Bose–Hubbard model on the triangular bilayer at fixed chemical potential: moment bootstrap

Each site of the infinite triangular bilayer (one layer directly above the other) holds any number of bosons, n = b†b. A site has 6 in-plane bonds and 1 interlayer bond.
H = −Σ_in-plane (b_i†b_j + h.c.) − Σ_interlayer (b_i†b_j + h.c.) + 3 Σ n_i(n_i − 1) − ½ Σ n_i.
Bound e, the lowest energy per site over all particle numbers.

Bounds and proved ranges are rounded outwards (lower ends down, upper ends up). Gaps come from the rounded bounds.

For a first lower bound, dropping (b_i − b_j)†(b_i − b_j) ≥ 0 from every bond leaves 3n(n − 1) − (15/2)n on each site. For n = 0, 1, 2, … this convex function starts 0, −15/2, −9, −9/2, 6, so e ≥ −9.

Trial states give the upper bounds −5.848 from a mean-field product with ⟨n⟩ = 1.49 and |⟨b⟩| = 1.17; −5.873 from a product of clusters of 4 sites.

The bootstrap works with the moments of a large periodic lattice's ground state, which stays a ground state when averaged over the space group, complex conjugation and the global phase. Let 1 be a neighbour of site 0 across an in-plane bond and 2 be a neighbour across an interlayer bond, and average over the choices. Then
e = −½⟨n⟩ + 3⟨b†²b²⟩ − 6⟨b₀†b₁⟩ − ⟨b₀†b₂⟩.
Minimizing this under constraints that the ground state obeys gives a lower bound. For any operators O, the matrix ⟨O†O′⟩ is positive (positivity), and ⟨[H, O]⟩ = 0 (stationarity). As no O can lower the energy, the matrix G(O, O′) = ½⟨O†[H, O′] + O′†[H, O]⟩ is positive too (stability). For example,
G(b, b) = ½⟨n⟩ − 6⟨b†²b²⟩ + 6⟨b₀†b₁⟩ + ⟨b₀†b₂⟩
G(b†, b†) = −1/2 + (23/2)⟨n⟩ + 6⟨b†²b²⟩ − 6⟨b₀†b₁⟩ − ⟨b₀†b₂⟩
G(n, n) = 6⟨b₀†b₁⟩ + ⟨b₀†b₂⟩
G(b², b²) = −5⟨b†²b²⟩ − 12⟨b†³b³⟩ + 12⟨b₀†²b₀b₁⟩ + 2⟨b₀†²b₀b₂⟩
G(b†b², b†b²) = −(11/2)⟨b†²b²⟩ − (35/2)⟨b†³b³⟩ − 6⟨b†⁴b⁴⟩ + 12⟨b₀†²b₀b₁⟩ + 2⟨b₀†²b₀b₂⟩ + 6⟨b₀†³b₀²b₁⟩ + ⟨b₀†³b₀²b₂⟩
G(b†², b†²) = 10 + 92⟨n⟩ + 77⟨b†²b²⟩ + 12⟨b†³b³⟩ − 24⟨b₀†b₁⟩ − 4⟨b₀†b₂⟩ − 12⟨b₀†²b₀b₁⟩ − 2⟨b₀†²b₀b₂⟩
G(b, b†b²) = −(11/2)⟨b†²b²⟩ − 6⟨b†³b³⟩ + 6⟨b₀†²b₀b₁⟩ + ⟨b₀†²b₀b₂⟩

The first rung is positivity for the operators 1, b₀², b₀³, and b, b† and n on site 0 and its 7 neighbours. Later rungs add stationarity and stability, which grow with the moments in use, and these groups of operators with their adjoints (not counting any that the first rung has):
hops (14 operators): b_i†b_j, n_j on bonds at site 0
far (36 operators): b within two steps
cubics (72 operators): b_i, n_i b_i, n_i b_j, b_i†b_j² on the hops' bonds
pairs (29 operators): b_i², b_i b_j there
quartics (43 operators): b_i†²b_i², b_i†²b_i b_j, n_i n_j there
integers: ⟨O†(n₀ − m)(n₀ − m − 1)O′⟩ is positive, for m = 0…3 and O of degree 2 or less
Each dual certificate is checked in interval arithmetic. Its residual is controlled by a priori bounds ⟨b†ᵏbᵏ⟩ ≤ 2.3, 2.9, 4.5, 7.8, … for k = 1, 2, …, which follow from G(bᵏ, bᵏ) ≥ 0.

Each row keeps the earlier constraints. Where there was a choice, the first column shows the gap that each candidate would leave, and the best was taken. Gaps to −5.873 are relative to the size of the best trial state's hopping energy, which is 9.65.
gap if added | added | moments | largest matrix | e ≥ | gap | seconds (other candidates excluded)
– | first rung | 13 | 9 | −9.188 | 34% | 0.03
– | stationarity and stability | 22 | 9 | −9.188 | 34% | 0.02
hops 5.9%, far 34%, cubics 8.0%, pairs 34%, quartics 26%, integers 32% | hops | 125 | 23 | −6.439 | 5.9% | 0.08
far 5.9%, cubics 3.6%, pairs 4.3%, quartics 3.3%, integers 5.9% | quartics | 314 | 66 | −6.187 | 3.3% | 0.4
far 3.2%, cubics 2.9%, pairs 3.3%, integers 3.1% | cubics | 842 | 66 | −6.151 | 2.9% | 3
far 2.1%, pairs 2.9%, integers 2.9% | far | 1121 | 66 | −6.071 | 2.1% | 6
pairs 2.0%, integers 2.1% | pairs | 1121 | 66 | −6.070 | 2.0% | 7
– | integers | 1121 | 66 | −6.070 | 2.0% | 7
The last rung has 97 stationarity equations. Its gap is 4.5% without stability, 3.6%* without quartics, 3.1% without cubics, 3.1% without hops, 2.9% without far, 2.1% without stationarity, 2.1% without pairs and still 2.0% without integers. An asterisk means that the solver stalled short of the optimum, and the entry is the best that was certified with those constraints or some of them.

Some optimal moments of the first and last rungs follow. They are uncertified, and quantities at an optimum use their unrounded values. Extremizing a moment on the last rung, with the energy held below the best trial state's, proves a range for it. A dash marks a first-rung moment that isn't in e, or a range that wasn't calculated.
moment | first rung | last rung | proved range
⟨n⟩ | 1.75 | 1.50 | 1.43 to 1.56
⟨b†²b²⟩ | 1.31 | 1.49 | 1.34 to 1.63
⟨b₀†b₁⟩ | 1.75 | 1.40 | 1.31 to 1.45
⟨b₀†b₂⟩ | 1.750 | 1.398 | –
⟨n₀n₁⟩ | – | 2.171 | –
⟨b†³b³⟩ | – | 0.964 | –
At the last optimum, G(b, b†b²)² ≤ G(b, b) G(b†b², b†b²) reads 2.07² ≤ 1.59 × 5.81. The density is strictly between 1 and 2, which excludes a Mott insulator of integer filling. In all, −6.070 ≤ e ≤ −5.873. Fitted to the last rung's moments, the operator A ≈ b₀ + 0.38n₀b₀ − 0.23 Σ_in-plane b_j + 0.022 Σ_interlayer b_j + 0.013n₀ Σ_in-plane b_j − 0.0048n₀ Σ_interlayer b_j − 0.045 Σ_in-plane n_j b_j + 0.079 Σ_interlayer n_j b_j has ⟨A†A⟩ = 0.0013 before rounding, against 1.5 for its first term alone, so its square is a nearly tight constraint.

With stationarity, stability, hops, quartics and cubics added, at other chemical potentials:
coefficient of Σ n | e ≥ | trial state's e | ⟨n⟩
5/2 | −2.42 | −2.21 | 0.80 to 1.05
1 | −4.09 | −3.84 | 1.09 to 1.32
−2 | −8.62 | −8.30 | 1.63 to 1.85
−7/2 | −11.48 | −11.14 | 1.90 to 2.11